Interstitial ordering on the simple cubic lattice, with a hard core, V₅ and V₆

The infinite simple cubic lattice consists of the integer points (x, y, z), with metric R² = x² + y² + z². Each site has an occupation n = 0 or 1, and H = Σ V nᵢnⱼ, counting each pair once, with couplings labelled by symmetry class. No two particles may form a pair of class 1, 2, 3 or 4. The particles model guest atoms in the large cages of a perovskite framework, ignoring any lower symmetry of the host.

class | R² | example | pairs per site
1 | 1 | (0,0,0) to (1,0,0) | 3
2 | 2 | (0,0,0) to (1,1,0) | 6
3 | 3 | (0,0,0) to (1,1,1) | 4
4 | 4 | (0,0,0) to (2,0,0) | 3
5 | 5 | (0,0,0) to (2,1,0) | 12
6 | 6 | (0,0,0) to (2,1,1) | 12

Bound the least energy per site E₀ at each filling θ from 0 to close packing, for (V₅, V₆) = (3, 1), (4, −1) and (−2, 1).

With spatial averages θ = ⟨n⟩ and P = ⟨nᵢnⱼ⟩, the energy per site is E = 12V₅P₅ + 12V₆P₆. An inequality that holds in every state of a small cluster can be averaged over all the cluster's symmetry images. That makes it a linear constraint on these moments in any configuration, periodic or not. Below, a, b, c, … are the values on a cluster's sites, in order, and brackets give the classes of their pairs. Coexisting domains of two structures attain the chord between their points (θ, E). Kanamori's method proves a chord to be E₀ by writing E minus the chord as a sum of nonnegative terms.

For (3, 1), E = 36P₅ + 12P₆. A search of periodic cells suggests these structures, with moments (θ, P₅, P₆):
I: the empty lattice; (0, 0, 0); E = 0
II: particles only at (0,0,0), with periods (2,2,0), (2,0,2), (0,2,2) (16-site cell); (1/16, 0, 0); E = 0
III: particles only where 3x + 5y − z ≡ 0 mod 12 (12-site cell); (1/12, 0, 1/36); E = 1/3
IV: particles only where 4x − y − 2z ≡ 0 mod 9 (9-site cell); (1/9, 1/36, 1/36); E = 4/3

Chord I–II is exact, as E = 36P₅ + 12P₆ ≥ 0.
On the 20-site cluster a (0,0,−1), b (1,0,−1), c (0,1,−1), d (1,1,−1), e (0,−1,0), f (1,−1,0), g (−1,0,0), k (0,0,0), l (1,0,0), m (2,0,0), o (−1,1,0), p (0,1,0), r (1,1,0), s (2,1,0), t (0,2,0), u (1,2,0), v (0,0,1), w (1,0,1), β (0,1,1), γ (1,1,1), add these lines, whose means follow the arrows:
  −(e + f + g + m + o + s + t + u) − 2(a + b + c + d + k + l + p + r + v + w + β + γ) → −32θ
  2(aw + aβ + bv + bγ + cv + cγ + dw + dβ) + am + at + bg + bu + ce + cs + df + do + em + eo + er + eβ + fg + fp + fs + fγ + gr + gt + gw + ks + ku + lo + lt + mp + mu + mv + ou + oγ + st + sβ + tv + uw → 48P₅
  2(aγ + bβ + cw + dv) + as + au + bo + bt + cf + cm + de + dg + eγ + fβ + gγ + mβ + ow + sv + tw + uv → 24P₆
Over 151 allowed states the least sum is −2, so L₁ = 1 − 16θ + 24P₅ + 12P₆ ≥ 0.
Chord II–III is exact, as E − (16θ − 1) = L₁ + 12P₅ ≥ 0.
On the 13-site cluster a (0,0,−1), b (0,−1,0), c (−1,0,0), d (0,0,0), e (1,0,0), f (−1,1,0), g (0,1,0), k (1,1,0), l (0,−1,1), m (−1,0,1), o (0,0,1), p (1,0,1), r (0,1,1) [62 pairs excluded; al, am, ap, ar, bf, bk, br, ck, cp, ef, em, gl in class 5; fl, fp, kl, km in 6], the integer N = a+b+c+d+e+f+g+k+l+m+o+p+r has ⟨N⟩ = 13θ and ⟨N²⟩ = 13θ + 24P₅ + 8P₆, so (N−1)(N−2) ≥ 0 gives L₂ = 1 − 13θ + 12P₅ + 4P₆ ≥ 0.
On the sites of L₁, add:
  −3(e + f + g + m + o + s + t + u) − 4(a + b + c + d + v + w + β + γ) − 6(k + l + p + r) → −80θ
  3(em + eo + er + fg + fp + fs + gr + gt + ks + ku + lo + lt + mp + mu + ou + st) + 2(am + at + aw + aβ + bg + bu + bv + bγ + ce + cs + cv + cγ + df + do + dw + dβ + eβ + fγ + gw + mv + oγ + sβ + tv + uw) → 96P₅
  2(aγ + bβ + cw + dv) + as + au + bo + bt + cf + cm + de + dg + eγ + fβ + gγ + mβ + ow + sv + tw + uv → 24P₆
Over 151 allowed states the least sum is −6, so L₃ = 3 − 40θ + 48P₅ + 12P₆ ≥ 0.
Chord III–IV is not proved: E − (36θ − 30/11) = (3/22)L₁ + (24/11)L₂ + (3/22)L₃ ≥ 0 falls 2/33 short, at moments (1/11, 1/132, 1/44) for which no structure was found.
On a (0,−1,0), b (−1,0,0), c (1,0,0), d (0,1,0), e (0,0,2) [ab, ac, ad, bc, bd, cd excluded; ae, be, ce, de in 5], N = a+b+c+d−e has ⟨N⟩ = 3θ and ⟨N²⟩ = 5θ − 8P₅, so N(N−1) ≥ 0 gives L₄ = θ − 4P₅ ≥ 0.
On a (1,0,0), b (0,1,0), c (2,2,0), d (1,0,1), e (0,1,1) [ab, ad, ae, bd, be, de excluded; ac, bc in 5; cd, ce in 6], N = a+b−c+d+e has ⟨N⟩ = 3θ and ⟨N²⟩ = 5θ − 4P₅ − 4P₆, so N(N−1) ≥ 0 gives L₅ = θ − 2P₅ − 2P₆ ≥ 0.
Also 1/9 − θ = (1/9)L₂ + (2/9)L₄ + (2/9)L₅, so IV is close-packed.

So at chemical potential μ the ground state has θ = 1/16 for 0 < μ < 16. This leaves out the structures next to an unproved chord. A linear program at fixed θ also bounds E₀, starting from the range that the one-site moment leaves each term alone (Fréchet's inequalities). The table gives its bound at the θ of II, III and IV as larger clusters are admitted, and the worst gap there, relative to |E| = 4/3 of IV.

θ | 1/16 | 1/12 | 1/9 | gap
each term alone (Fréchet) | 0 | 0 | 0 | 100%
plus L on ≤ 5 sites | 0 | 0 | 0 | 100%
plus L on ≤ 13 sites | 0 | 1/4 | 4/3 | 6.3%
plus L on ≤ 20 sites | 0 | 1/3 | 4/3 | 0

For (4, −1), E = 48P₅ − 12P₆. The candidates are:
I: θ = 0, E = 0
III: θ = 1/12, E = −1/3
IV: θ = 1/9, E = 1

On the tetrahedron a (−1,−1,−1), b (1,0,0), c (0,1,0), d (0,0,1) [bc, bd, cd excluded; ab, ac, ad in 6], N = b+c+d−a has ⟨N⟩ = 2θ and ⟨N²⟩ = 4θ − 6P₆, so N(N−1) ≥ 0 gives L₆ = θ − 3P₆ ≥ 0.
Chord I–III is exact, as E + 4θ = 4L₆ + 48P₅ ≥ 0.
On a cluster of 25 sites, optimized weights (not listed), checked on all 769 allowed states, give L₇ = 1 − 10θ + 10P₅ − 6P₆ ≥ 0.
Chord III–IV is not proved: E − (48θ − 711/163) = (168/163)L₂ + (21/163)L₃ + (480/163)L₇ ≥ 0 falls 14/489 short, at moments (15/163, 5/652, 17/652) for which no structure was found.
At θ = 1/9 the linear program's bound, with Fréchet's inequalities always kept, drops from 1 to 139/153 without L₂. No other single L matters there.

For (−2, 1), E = −24P₅ + 12P₆. The candidates are:
I: θ = 0, E = 0
V: particles only where 2x + 4y − z ≡ 0 mod 10 (10-site cell); (1/10, 1/40, 1/120); E = −1/2
IV: θ = 1/9, E = −1/3

On a (0,0,−1), b (1,0,−1), c (2,0,−1), d (1,1,−1), e (0,−1,0), f (1,−1,0), g (2,−1,0), k (0,0,0), l (2,0,0), m (0,1,0), o (1,1,0), p (2,1,0), r (1,2,0), s (1,−1,1), t (0,0,1), u (1,0,1), v (2,0,1), w (0,1,1), β (2,1,1), γ (1,0,2), add:
  5(k + l + r + γ) + w + β → 22θ
  −(aw + cβ + dw + dβ + ew + gβ + mβ + pw + sw + sβ + tβ + vw) − 5(al + br + ck + el + fγ + gk + kp + kr + kv + kγ + lm + lr + lt + lγ + oγ + ru) → −92P₅
  5(ar + cr + eγ + gγ) + ap + as + cm + cs + de + dg + dt + dv + ev + gt + ms + ps → 32P₆
  av + ct + ds + ep + gm − 5rγ → 0, in a further class 7, with R² = 8
Over 207 allowed states the least sum is 0, so L₈ = 11θ − 46P₅ + 16P₆ ≥ 0.
On a cluster of 25 sites, optimized weights (not listed), checked on all 769 allowed states, give L₉ = 1 + 5θ − 72P₅ + 36P₆ ≥ 0.
Chord I–V is not proved: E − (−5θ − 17/281) = (120/281)L₈ + (17/281)L₉ + (840/281)P₆ ≥ 0 falls 17/281 short, at moments (23/281, 11/562, 0) for which no structure was found.
On a (1,1,−1), b (0,0,0), c (1,0,0), d (2,0,0), e (0,1,0), f (1,1,0), g (2,1,0), k (0,2,0), l (1,2,0), m (2,2,0), o (0,0,1), p (1,0,1), r (2,0,1), s (0,1,1), t (1,1,1), u (2,1,1), v (0,2,1), w (1,2,1), β (2,2,1), γ (1,1,2), add:
  −2(a + b + d + k + m + o + r + v + β + γ) − 3(c + e + g + l + p + s + u + w) − 4(f + t) → −52θ
  2(cw + eu + gs + lp) + ap + as + au + aw + bg + bl + br + bv + ck + cm + cγ + de + dl + do + dβ + em + eγ + gk + gγ + ko + kβ + lγ + mr + mv + ou + ow + pv + pβ + rs + rw + sβ + uv → 40P₅
  ao + ar + av + aβ + bu + bw + bγ + cv + cβ + ds + dw + dγ + er + eβ + go + gv + kp + ku + kγ + lo + lr + mp + ms + mγ → 24P₆
Over 136 allowed states the least sum is −4, so L₁₀ = 1 − 13θ + 10P₅ + 6P₆ ≥ 0.
Chord V–IV is exact, as E − (15θ − 2) = 11L₄ + 2L₁₀ ≥ 0.

The searches whose results were kept took 1 s, with candidate clusters and inequalities already listed.